Order of two Bloch levels at Γ in a body-centred orthorhombic lattice with space group Ima2

A particle in the infinite continuum has H = −∇² + V, with

V = −0.8 C₁ + C₂ − 0.8 C₃
C₁ = sin x sin y
C₂ = cos y cos z
C₃ = cos 2x cos y sin z

The coordinates are the phases bᵢ·r of the conventional cell's reciprocal basis, so ∇² = ∂x² + 1.5∂y² + 2∂z², with energies in units of ħ²b₁²/2m. Reciprocal vectors G = (h, j, l) have integer entries with h + j + l even, and |G|² = h² + 1.5j² + 2l².

At Bloch vector k = (0, 0, 0), sector A is even under (x, y, z) → (−x + π, y, z), and odd under (−x, −y, z). Sector B is odd under (−x + π, y, z) and (x + π, −y, z). Bound their lowest levels, E_A and E_B, and Δ = E_B − E_A.

Bounds are rounded outwards (lower ones down, upper ones up), and each term in a sum's upper bound is rounded up. Percentages, and bounds on Δ for this V, come from the printed numbers.

Term by term V ≥ −(0.8×1 + 1×1 + 0.8×1) = −2.6, and subdividing the cell proves V ≥ v = −1.52.

Sector A has symmetrized waves of kinetic energy 2.5, 3, 3, …, of which nine are needed.

function | kinetic energy t | mean square
f₁ = sin x cos y | 2.5 | 1/4
f₂ = sin x sin z | 3 | 1/4
f₃ = sin x cos z | 3 | 1/4
f₄ = sin 2y | 6 | 1/2
f₅ = sin x cos 2y sin z | 9 | 1/8
f₆ = sin x cos 2y cos z | 9 | 1/8
f₇ = cos 2x sin 2y | 10 | 1/4
f₈ = sin 3x sin z | 11 | 1/4
f₉ = sin 3x cos 2y sin z | 17 | 1/8

C₁f₁ = (1/4) f₄ − (1/4) f₇
C₂f₁ = (1/2) f₃ + (1/2) f₆
C₃f₁ = −(1/4) f₂ − (1/4) f₅ + (1/4) f₈ + (1/4) f₉
Vf₁ = 0.2 f₂ + 0.5 f₃ − 0.2 f₄ + 0.2 f₅ + 0.5 f₆ + 0.2 f₇ − 0.2 f₈ − 0.2 f₉

So f₁ has energy θ = 2.5, and squared couplings (after normalization) w₂ = 0.2² = 0.04, w₃ = 0.5² = 0.25, w₄ = 0.2²×2 = 0.08, w₅ = 0.2²/2 = 0.02, w₆ = 0.5²/2 = 0.125, w₇ = 0.2² = 0.04, w₈ = 0.2² = 0.04 and w₉ = 0.2²/2 = 0.02. Orthogonal to f₁, H ≥ t + v ≥ 3 − 1.52 = 1.48. By the Schur complement, any E below 1.48 with Σ w/(t + v − E) ≤ θ − E is a lower bound. At E = 1.23 the sum is 0.29/0.25 + 0.08/3.25 + 0.145/6.25 + 0.04/7.25 + 0.04/8.25 + 0.02/14.25 ≤ 1.160 + 0.025 + 0.024 + 0.006 + 0.005 + 0.002 = 1.222, and θ − E = 1.27, so E_A ≥ 1.23. Temple's inequality gives nothing from f₁, since 1.48, the bound on the sector's second level, doesn't exceed θ. V averages 0 in f₃, so f₁ + u f₃ has energy (2.5 + u + 3 u²)/(1 + u²), and u = −0.62 gives E_A ≤ 2.20.

Sector B starts at t = 2.5, 3, 3, …, of which eight are needed.

function | t | mean square
g₁ = cos x cos y | 2.5 | 1/4
g₂ = cos x cos z | 3 | 1/4
g₃ = cos x sin z | 3 | 1/4
g₄ = cos x cos 2y cos z | 9 | 1/8
g₅ = cos x cos 2y sin z | 9 | 1/8
g₆ = sin 2x sin 2y | 10 | 1/4
g₇ = cos 3x sin z | 11 | 1/4
g₈ = cos 3x cos 2y sin z | 17 | 1/8

C₁g₁ = (1/4) g₆
C₂g₁ = (1/2) g₂ + (1/2) g₄
C₃g₁ = (1/4) g₃ + (1/4) g₅ + (1/4) g₇ + (1/4) g₈
Vg₁ = 0.5 g₂ − 0.2 g₃ + 0.5 g₄ − 0.2 g₅ − 0.2 g₆ − 0.2 g₇ − 0.2 g₈

Here θ = 2.5, and w₂ = 0.5² = 0.25, w₃ = 0.2² = 0.04, w₄ = 0.5²/2 = 0.125, w₅ = 0.2²/2 = 0.02, w₆ = 0.2² = 0.04, w₇ = 0.2² = 0.04 and w₈ = 0.2²/2 = 0.02. E must stay below 3 − 1.52 = 1.48. At E = 1.24 the sum is 0.29/0.24 + 0.145/6.24 + 0.04/7.24 + 0.04/8.24 + 0.02/14.24 ≤ 1.209 + 0.024 + 0.006 + 0.005 + 0.002 = 1.246, and θ − E = 1.26, so E_B ≥ 1.24. Temple fails, as 1.48 ≤ θ. V averages 0 in g₂, so g₁ + u g₂ has energy (2.5 + u + 3 u²)/(1 + u²), and u = −0.62 gives E_B ≤ 2.20.

So far −0.96 ≤ Δ ≤ 0.97, which leaves the order open. Now let P project on a sector's n functions of least kinetic energy, listed above or not. Ritz's upper bound ignores the rest. Schur's lower bound keeps the couplings to them, but lowers V to −1.52 among them. Aronszajn's lowers W = V + 1.52 ≥ 0 to WP(PWP)⁻¹PW, and also bounds the second level, which Temple's inequality needs.

sector | n | Ritz (upper) | Schur | Aronszajn | Temple | (upper − best lower)/splitting | time
A | 1 | 2.50 | 1.23 | 1.40 | no bound | 2076% | 4 ms
A | 3 | 2.16 | 1.76 | 1.85 | no bound | 585% | 5 ms
A | 8 | 2.095 | 2.065 | 2.066 | 1.793 | 55% | 5 ms
A | 18 | 2.0718 | 2.0700 | 2.0700 | 2.0370 | 3.4% | 6 ms
A | 41 | 2.0701919 | 2.0701834 | 2.0701835 | 2.0698805 | 0.016% | 9 ms
A | 92 | 2.07018395 | 2.07018390 | 2.07018390 | 2.07018145 | 9.4×10⁻⁵% | 22 ms
B | 1 | 2.50 | 1.24 | 1.40 | no bound | 2076% | 4 ms
B | 3 | 2.157 | 2.114 | 2.116 | 1.843 | 77% | 4 ms
B | 7 | 2.138 | 2.120 | 2.120 | 1.978 | 34% | 5 ms
B | 16 | 2.12371 | 2.12311 | 2.12312 | 2.11316 | 1.1% | 6 ms
B | 41 | 2.1231763 | 2.1231722 | 2.1231722 | 2.1230398 | 0.0077% | 9 ms
B | 91 | 2.12317243 | 2.12317241 | 2.12317241 | 2.12317195 | 3.8×10⁻⁵% | 21 ms

Hence 0.05298846 ≤ Δ ≤ 0.05298853, and A is lower. Among all the levels at this k (uncertified), E_A is band 2 and E_B is band 3.

First-order perturbation theory gives Δ = 0, missing the splitting. Second order gives 2.5 − 0.29/0.5 − 0.08/3.5 − 0.145/6.5 − 0.04/7.5 − 0.04/8.5 − 0.02/14.5 ≈ 1.8634 for A, which is provably too low, by about 390% of |Δ|. For B it gives 2.5 − 0.29/0.5 − 0.145/6.5 − 0.04/7.5 − 0.04/8.5 − 0.02/14.5 ≈ 1.8863, which is provably too low, by about 447% of |Δ|.

With λV in place of V, the two unrounded second-order sums predict Δ ≈ 0.022857 λ².

λ | predicted | certified Δ
−1 | 0.0229 | [0.0529, 0.0530]
0.25 | 0.00143 | [0.00195, 0.00196]
0.5 | 0.00571 | [0.0109, 0.0110]
1 | 0.0229 | [0.0529, 0.0530]
2 | 0.0914 | [0.189, 0.190]
4 | 0.366 | [0.525, 0.526]